A two-dimensional acceptor with heavy–light hole mixing

In effective atomic units H = ½p² + 0.2[(p_x² − p_y²)σ_x + 2p_xp_yσ_y] − 1/r, with Pauli matrices σ for the two hole subbands. Enclose E, the lowest level with F_z = L_z + σ_z = 2, in the 2D continuum.

Bounds are rounded outwards (lower ones down, upper ones up), and each ε up to which W ≥ 0 is proved is rounded down. Gaps and percentages come from the printed numbers.

The bands' inverse masses are 0.6 and 1.4. The kinetic energy is ½p·Gp for a 4×4 matrix G, whose symmetric choice has eigenvalues 0.2, 1 (×2) and 1.8. The momenta commute, so 0.4iε_abσ_z can be added to G_ab for free, which makes them 0.6 (×3) and 2.2.

The kinetic energy is at least 0.3p², and the sector's lowest Coulomb level has n = 3/2, so E ≥ −1/(2·0.6·1.5²) ≥ −0.3704. From above, the trial function r e^(−λr) with n, m, spin = 3/2, 1, ↑ has ⟨H⟩ = 0.5λ² − (2/3)λ, and λ = 0.67 gives E ≤ −0.2222.

To prove E ≥ ε, show that H − ε has no negative eigenvalue. For a share t of the kinetic energy, write H − ε = [t(p² + λ²)/2 − 1/r] + W. The bracket is diagonal in the Sturmians, which are Coulomb functions with the common exponent λ and ⟨1/r⟩ = 1. Its entries are tλn − 1, with n = radial nodes + |m| + ½, so only the first few are negative. W is a sum of squares ‖Xψ‖². Projecting each Xψ on a few Sturmians can only lower it, and leaves a finite matrix (Bazley–Fox).

Take t = 0.59, λ = 0.96 and ε = −0.2719, so that W = ½p·(G − 0.59)p + 0.000028. Drop the last term, which is positive. Let c₁ to c₈ be ψ's coefficients on (n, m, spin) = (3/2, 1, ↑), (5/2, 1, ↑), (7/2, 1, ↑), (7/2, 3, ↓), (9/2, 1, ↑), (9/2, 3, ↓), (11/2, 1, ↑), (11/2, 3, ↓). The bracket is nonnegative on all others, and on these it gives
  −0.1504c₁² + 0.416c₂² + 0.9824c₃² + 0.9824c₄² + 1.5488c₅² + 1.5488c₆² + 2.1152c₇² + 2.1152c₈².
Projected on n ≤ 9/2, the term in p·(G − t)p adds
  0.2869(c₁ + 0.5103c₂ − 0.1660c₃ − 1.482c₄ − 0.2755c₅ − 0.7200c₆ − 0.1500c₇ − 0.3200c₈)²
  + 0.3479(c₂ + 0.4748c₃ + 0.1196c₄ − 0.5399c₅ − 1.411c₆ − 0.2939c₇ − 0.6271c₈)²
  + 0.3303(c₃ + (8√15/123)c₄ + 0.01638c₅ + 0.006040c₆ − 0.6191c₇ − 1.321c₈)²
  + 0.03226(c₄ + 0.2905c₆ − 0.04374c₈)²
  + 0.01249(c₅ + (40√7/287)c₆ + (√6/3)c₇ + (80√7/287)c₈)²
  + 0.02915(c₆ + (1/2)c₈)²
  + 0.002400(c₇)²
  + 0.02125(c₈)².
The sum has the diagonal 0.137, 0.839, 1.40, 1.67, 1.68, 2.42, 2.29, 2.89. Eliminating c₈ down to c₁ gives the pivots 2.89, 2.25, 2.36, 1.64, 1.64, 1.26, 0.657, 0.011. With no negative pivots, E ≥ −0.2719.

Now every square is projected on n ≤ N + 1. The upper bound is Rayleigh–Ritz's on n ≤ N, with its own λ, and both are checked in interval arithmetic.
N | functions | λ | t | lower | upper | gap/binding | seconds, given λ
3/2 | 1 | 0.95 | 0.598 | −0.2733 | −0.222 | 0.19 | 0.05
5/2 | 2 | 0.95 | 0.59 | −0.2697 | −0.222 | 0.18 | 0.05
7/2 | 4 | 0.95 | 0.59 | −0.2666 | −0.2633 | 0.012 | 0.05
11/2 | 8 | 1.5 | 0.23 | −0.26527 | −0.26477 | 0.0019 | 0.05
15/2 | 12 | 1.5 | 0.23 | −0.26504 | −0.264881 | 6.0e-4 | 0.05
21/2 | 18 | 2 | 0.13 | −0.264960 | −0.2649244 | 1.3e-4 | 0.04
29/2 | 26 | 2 | 0.13 | −0.2649365 | −0.2649303 | 2.3e-5 | 0.05
41/2 | 38 | 2.5 | 0.084 | −0.26493224 | −0.26493146 | 2.9e-6 | 0.05
57/2 | 54 | 3 | 0.058 | −0.26493170 | −0.26493159 | 4.2e-7 | 0.06
The binding energy obeys 0.26493159 ≤ −E ≤ 0.26493170, and relative gaps use its lower end. The earlier lower bounds fall short of the best upper one by 40% (heaviest mass) and 2.6% (the worked projection).

At N = 29/2 and λ = 2, a small t leaves more Sturmians with tλn < 1, and a large t makes W ≥ 0 fail sooner:
t | 1/(tλ) | W ≥ 0 is proved up to ε = | lower
0.01 | 50.0 | −0.0200 | none found
0.03 | 16.7 | −0.0600 | −0.2649380
0.07 | 7.14 | −0.1400 | −0.2649374
0.13 | 3.85 | −0.2600 | −0.2649365
0.26 | 1.92 | −0.5200 | −0.521

The best Ritz function's moments (uncertified), with the first trial's in brackets, are ⟨1/r⟩ ≈ 0.530 (0.447), ⟨r⟩ ≈ 2.57 (2.99), ⟨p²⟩ ≈ 0.733 (0.449) and ⟨σ_z⟩ ≈ 0.809 (1.00). The weights of abs(m) = 1 and 3 are 0.9043 and 0.0957.

Other levels, bounded the same way:
sector | level | lower | upper | level − E ≥ | ≤
F_z = 1 | 1 | −2.30344 | −2.30316 | −2.03851 | −2.03822
F_z = 3 | 1 | −0.09882 | −0.09881 | 0.16611 | 0.16613

Varying a factor on the mixing:
factor | binding at least | at most
0.3 | 0.22549 | 0.22551
0.6 | 0.23591 | 0.23594
0.9 | 0.25560 | 0.25561
1 | 0.26493 | 0.26494